Band bottom of a simple cubic array of quantum dots with space group Pm3̄n

A particle in the infinite continuum has H = −∇²/(4π²) + V. The cell is spanned by perpendicular vectors of length 1. With centres in fractional coordinates, V = −1 in balls of radius 0.16 centred at (0, 1/2, 1/4), (0, 1/2, 3/4), (1/4, 0, 1/2), (1/2, 1/4, 0), (1/2, 3/4, 0) and (3/4, 0, 1/2); and V = 0 elsewhere. Bound its least energy E₀.

Bounds are rounded outwards (lower ones down, upper ones up), and each term in a sum's upper bound is rounded up. Percentage widths come from the printed numbers.

The balls fill f = 6×(4π/3)×0.16³ ≈ 0.1029437 of the cell. So ⟨V⟩ ≈ −0.102944, its variance is σ² ≈ 0.092346, and −1 ≤ E₀ ≤ −0.1029. Wave vectors are listed in the reciprocal basis, so exp(2πi G·r) is periodic for integers G = (h, j, l), and |G|² = h² + j² + l². The ground state is periodic, and every wave but the constant has kinetic energy t = |G|² ≥ 1. Temple's bound is ⟨V⟩ − σ²/(1 − 1 − ⟨V⟩) ≥ −1.000, no better than min V. Capping all those t at 1 lowers H to 1 + V minus the projector on the constant. So E is a lower bound if 1 + V − E is positive, with harmonic mean at least 1. At E = −0.3209 that mean is 1/(0.1029437/0.3209 + 0.8970563/1.3209) ≈ 1.00008.

The Fourier coefficients are V(G) = V f F S, where F = 3(sin x − x cos x)/x³ at x = 2π|G| × radius, and S is the mean of exp(−2πi G·r) over the centres. Let w sum |V(G)|² over a set of equivalent G, so that by Parseval the w total σ². Among the first shells, it vanishes for (1, 0, 0), (1, 1, 1), (3, 0, 0) and (2, 2, 1). Off the constant, H ≥ t − 1, so by the Schur complement any E below 0 with Σ w/(t − 1 − E) ≤ ⟨V⟩ − E is a lower bound. Try E = −0.1267, with F and w calculated from unrounded values:

G | count | t | x | F | S | w | w/(t − 0.8733) ≤
(1, 1, 0) | 12 | 2 | 1.42 | 0.812 | −0.333 | 0.0093148 | 0.00827
(2, 0, 0) | 6 | 4 | 2.01 | 0.650 | 0.333 | 0.002984 | 0.00096
(2, 1, 0) | 24 | 5 | 2.25 | 0.578 | −0.667 | 0.037740 | 0.00915
(2, 1, 1) | 24 | 6 | 2.46 | 0.511 | 0.333 | 0.0073838 | 0.00145
(2, 2, 0) | 12 | 8 | 2.84 | 0.393 | −0.333 | 0.002182 | 0.00031

The remaining 0.03274, or 35% of σ², has t ≥ 10 and adds at most 0.00359. The total, 0.02373, is under ⟨V⟩ − E ≥ 0.02375, so E₀ ≥ −0.1267, which beats −0.3209.

In real space, cut out a ball of radius 0.25 around each dot, with a free (Neumann) wall, which can only lower the energy. These don't overlap, and H ≥ 0 between them. At E = −0.2813 the radial solution sin(qr)/r has q ≈ 5.32664, no node, and u′/u ≈ −1.5920 at r = 0.16. The outer solution, with decay rate 3.3325 and no slope at the wall, has the lower value −1.5923 there. Joined, they make a positive u with Hu ≥ Eu, so E₀ ≥ −0.2813, which is no better than −0.1267.

Now keep all waves below t = Λ, and write [g] for a function's matrix in them. Schur's bound subtracts ([V²] − [V]²)/(Λ − 1 − E) from [V]. Capping the kinetic energy at Λ replaces [V] by [1/(Λ + V − E)]⁻¹ − Λ + E, since a positive g is at least [1/g]⁻¹. Either way, E is a lower bound if t plus that matrix has no eigenvalue below E.

waves | Λ | Ritz (upper) | Schur | capped | width/(⟨V⟩ − E₀) | time
1 | 1 | −0.10 | −0.36 | −0.33 | 1287% | 3 ms
19 | 3 | −0.107 | −0.151 | −0.147 | 224% | 4 ms
57 | 6 | −0.1172 | −0.1279 | −0.1269 | 54% | 6 ms
147 | 11 | −0.1195 | −0.1235 | −0.1233 | 21% | 21 ms
389 | 21 | −0.1206 | −0.1219 | −0.1219 | 7.3% | 0.2 s
1021 | 40 | −0.12082 | −0.12132 | −0.12132 | 2.8% | 2.1 s

So −0.12132 ≤ E₀ ≤ −0.12082. The table's percentages take ⟨V⟩ − E₀ as 0.017876. From 147 waves on, the width falls about as Λ^−1.6. The Ritz state has kinetic energy 0.020, and 14% of its weight in the balls, which fill 10%.

Second-order perturbation theory has Σw/t ≈ 0.004657 + 0.000746 + 0.007548 + 0.001231 + 0.000273, plus at most 0.00328. Its energy, in [−0.1207, −0.1173], is provably too high.

At other strengths:

V scaled by | ⟨V⟩ | capped, one wave | E₀ from 389 waves
−1 | 0.1029 | 0.0528 | [0.08856, 0.08943]
0.25 | −0.0257 | −0.0329 | [−0.02680, −0.02673]
1 | −0.1029 | −0.3209 | [−0.1219, −0.1206]
4 | −0.4118 | −3.1315 | [−0.884, −0.847]